Elementary eigenfunctions of LiH³⁺ at E = −2/9

An electron in ℝ³ has H = −½Δ − 3/r_A − 1/r_B in atomic units, with A and B fixed R apart. In ξ = (r_A+r_B)/R and η = (r_B−r_A)/R, some eigenfunctions are an exponential times a polynomial. At which distances does that happen for axial angular momentum 0 and energy −2/9? Which levels are these, and what bounds follow at other R?

Bounds are rounded outwards (lower ones down, upper ones up). Slacks come from the printed bounds.

Put p = (1/3)R and ψ = f(ξ)g(η). Then 2r_Ar_B(H + 2/9) acts on fg as X + Y, where
X = −(ξ²−1)∂² − 2ξ∂ + p²(ξ²−1) − 12pξ and Y = −(1−η²)∂² + 2η∂ + p²(1−η²) − 6pη,
the last coefficients being R times the charges' sum 4 and difference 2. A solution needs Xf = αf and Yg = −αg. With s = ξ − 1, X acts as follows on the powers of s that multiply e^(−ps):
1 → −10p − 10ps,
s → −2 + (−6p − 2)s − 8ps²,
s² → −8s + (−2p − 6)s² − 6ps³,
s³ → −18s² + (2p − 12)s³ − 4ps⁴,
s⁴ → −32s³ + (6p − 20)s⁴ − 2ps⁵,
s⁵ → −50s⁴ + (10p − 30)s⁵.
So it keeps polynomials of degree 5. In w = −η − 1, −Y has the same form, and keeps those of degree 2:
1 → −4p − 4pw,
w → −2 − 2w − 2pw²,
w² → −8w + (4p − 6)w².

The leading minors of α minus the first tridiagonal matrix begin
α + 10p,
α² + 16pα + 2α + 60p²,
α³ + 18pα² + 8α² + 92p²α + 36pα + 12α + 120p³ − 280p²,
α⁴ + 16pα³ + 20α³ + 56p²α² + 128pα² + 108α² − 64p³α − 976p²α + 192pα + 144α − 240p⁴ − 4480p³ − 3360p².
The leading minors of α minus the second tridiagonal matrix are
α + 4p,
α² + 4pα + 2α,
α³ + 8α² − 16p²α + 12α − 64p².
Eliminating α, the two determinants share a root, for p ≠ 0, exactly when 30625p¹² − 3608550p¹⁰ + 135534384p⁸ − 1741742352p⁶ + 3971976912p⁴ + 320176800p² − 440899200 = 0. That has 5 positive roots. The zeros of f on ξ > 1 and of g on |η| < 1 then say which level it is, by Sturm's theorem, and it is named after its united-atom limit.

p ≈ 0.5609, R₀ in [1.6826, 1.6827], α ≈ −2.72: f ≈ (ξ+0.70)(ξ−1.70)(ξ−3.81)(ξ−7.15)(ξ−12.36)e^(−pξ) has 4 nodes and g ≈ (η+3.48)(η−0.56)e^(pη) has one node, so this is 6pσ.
p ≈ 1.712, R₀ in [5.1365, 5.1366], α ≈ −9.60: f ≈ (ξ+0.90)(ξ+0.47)(ξ−1.26)(ξ−2.21)(ξ−3.86)e^(−pξ) has 3 nodes and g ≈ (η−0.19)(η−0.86)e^(pη) has 2 nodes, so this is 6dσ.
p ≈ 4.684, R₀ in [14.053, 14.054], α ≈ 16.93: f ≈ (ξ+0.92)(ξ−1.04)(ξ−1.21)(ξ−1.55)(ξ−2.13)e^(−pξ) has 4 nodes and g ≈ (η+1.38)(η+1.07)e^(pη) has no node, so this is 5sσ.
p ≈ 6.002, R₀ in [18.006, 18.007], α ≈ −3.97: f ≈ (ξ+0.96)(ξ+0.78)(ξ−1.04)(ξ−1.23)(ξ−1.63)e^(−pξ) has 3 nodes and g ≈ (η+1.09)(η−0.93)e^(pη) has one node, so this is 5pσ.
p ≈ 7.547, R₀ in [22.641, 22.642], α ≈ −32.33: f ≈ (ξ+0.98)(ξ+0.87)(ξ+0.65)(ξ−1.05)(ξ−1.29)e^(−pξ) has 2 nodes and g ≈ (η−0.78)(η−0.96)e^(pη) has 2 nodes, so this is 5dσ.

By the virial theorem the product RE falls along a level as R grows. So (−2/9)R₀/R is a lower bound at every R < R₀, and an upper bound at every R > R₀. Here it is beside enclosures from long Laguerre and Legendre series with proved tails, the slack being its distance from their nearer end:
level | R | bound | enclosure | slack/(−E)
6pσ | 1.6 | E ≥ −0.2338 | [−0.2232, −0.2231] | 4.7%
6pσ | 1.8 | E ≤ −0.2077 | [−0.2209, −0.2208] | 5.9%
6dσ | 5 | E ≥ −0.2283 | [−0.2235, −0.2234] | 2.1%
6dσ | 5.5 | E ≤ −0.2075 | [−0.2191, −0.2190] | 5.3%
5sσ | 13 | E ≥ −0.2403 | [−0.2243, −0.2242] | 7.1%
5sσ | 15 | E ≤ −0.2081 | [−0.2206, −0.2205] | 5.6%
5pσ | 17 | E ≥ −0.2354 | [−0.2241, −0.2240] | 5.0%
5pσ | 19 | E ≤ −0.2105 | [−0.2206, −0.2205] | 4.5%
5dσ | 21 | E ≥ −0.2396 | [−0.2253, −0.2252] | 6.3%
5dσ | 24 | E ≤ −0.2096 | [−0.2200, −0.2199] | 4.7%